Two electrons in an elliptic quantum dot in a magnetic field

Two electrons in a trap with frequencies 1 and 1.5, and a magnetic field of cyclotron frequency 1.5, have the relative Hamiltonian H = p² + ¼[1.5625x² + 2.8125y²] − 0.75L + λ/r on ℝ², in oscillator units, with λ = 2 and L the angular momentum. E₁ ≤ E₂ ≤ … are its singlet levels that are even under inversion.

Bounds, including ρ, are rounded outwards (lower ones down, upper ones up), and the starting bound on E₅ is lowered by a further 0.001. Gaps come from the printed numbers.

At λ = 0 the modes have frequencies ½[√(2.5² + 1.5²) ∓ √(0.5² + 1.5²)], so the levels 0.6671686(i + ½) + 2.2483074(j + ½), with i + j even, begin with 1.4577 at (0, 0), 2.7921 at (2, 0), 4.1264 at (4, 0), 4.3732 at (1, 1) and 5.4607 at (6, 0). The tangent 2/r ≥ 3/1.65 − r²/1.65³ takes 0.89045 off each squared trap frequency, leaving modes 0.2012 and 1.9180. So E₁ ≥ 2.877 from 1.8182 + 0.5 × 0.2012 + 0.5 × 1.9180 and E₂ ≥ 3.280 from 1.8182 + 2.5 × 0.2012 + 0.5 × 1.9180.

Trial functions are rᵏ exp(ilθ) exp(−0.35r²), with θ the angle from the x axis and |l| ≤ k ≤ D, where the two lowest powers of l = 0 enter only as 1 + λr to keep ⟨H²⟩ finite. H sends rᵏ to (l² − k²)rᵏ⁻² + λrᵏ⁻¹ + (1.4k + 1.4 − 0.75l)rᵏ + (0.213125 − 0.3125 cos²θ)rᵏ⁺², and between l = −2, 0 and 2, cos²θ has diagonal 1/2, 1/2, 1/2 and couplings 1/4 and 1/4.

Levels rise with λ, and if Eₙ₊₁ ≥ ρ, a state with mean η < ρ and variance σ² proves Eₙ ≥ η − σ²/(ρ − η). So start from E₅ ≥ 5.459, and raise λ while the Ritz value of E₄ (D = 28) stays under that.
λ | Ritz values just below η | η − σ²/(ρ − η) | from here on
1.1 | 2.76, 3.44, 4.59 | 5.3894 − (1.6×10⁻¹⁶)/(5.459 − 5.3894) | E₄ ≥ 5.389

At λ = 2, take ρ = 5.389. On the lowest three Ritz vectors, each negative eigenvalue μ of H − ρ against (H − ρ)² gives one of Lehmann's lower bounds ρ + 1/μ, from E₃ down. E₁'s gap is relative to its Coulomb shift 2.03.
D | functions | E₃ | E₂ | E₁ | σ² for E₁ | gap | time
4 | 12 | [4.04, 5.25] | [3.50, 4.02] | [2.78, 3.50] | 0.0082 | 35% | 10 ms
6 | 24 | [4.75, 5.01] | [3.9982, 4.0029] | [3.49029, 3.49076] | 0.00072 | 0.023% | 10 ms
8 | 40 | [4.921, 4.962] | [4.00115, 4.00149] | [3.490549, 3.490577] | 4.8×10⁻⁵ | 0.0014% | 20 ms
12 | 84 | [4.95653, 4.95691] | [4.0013927, 4.0013940] | [3.490566817, 3.490566885] | 1.3×10⁻⁷ | 3.3×10⁻⁶% | 50 ms
Neither 2.7921 nor 3.280 could have served as Temple's ρ for E₁. E₁'s trial state has weights 0.0044, 0.6900, 0.2823, 0.0220, 0.0011 in l = −2, 0, 2, 4, 6, and under 0.0001 in each other l.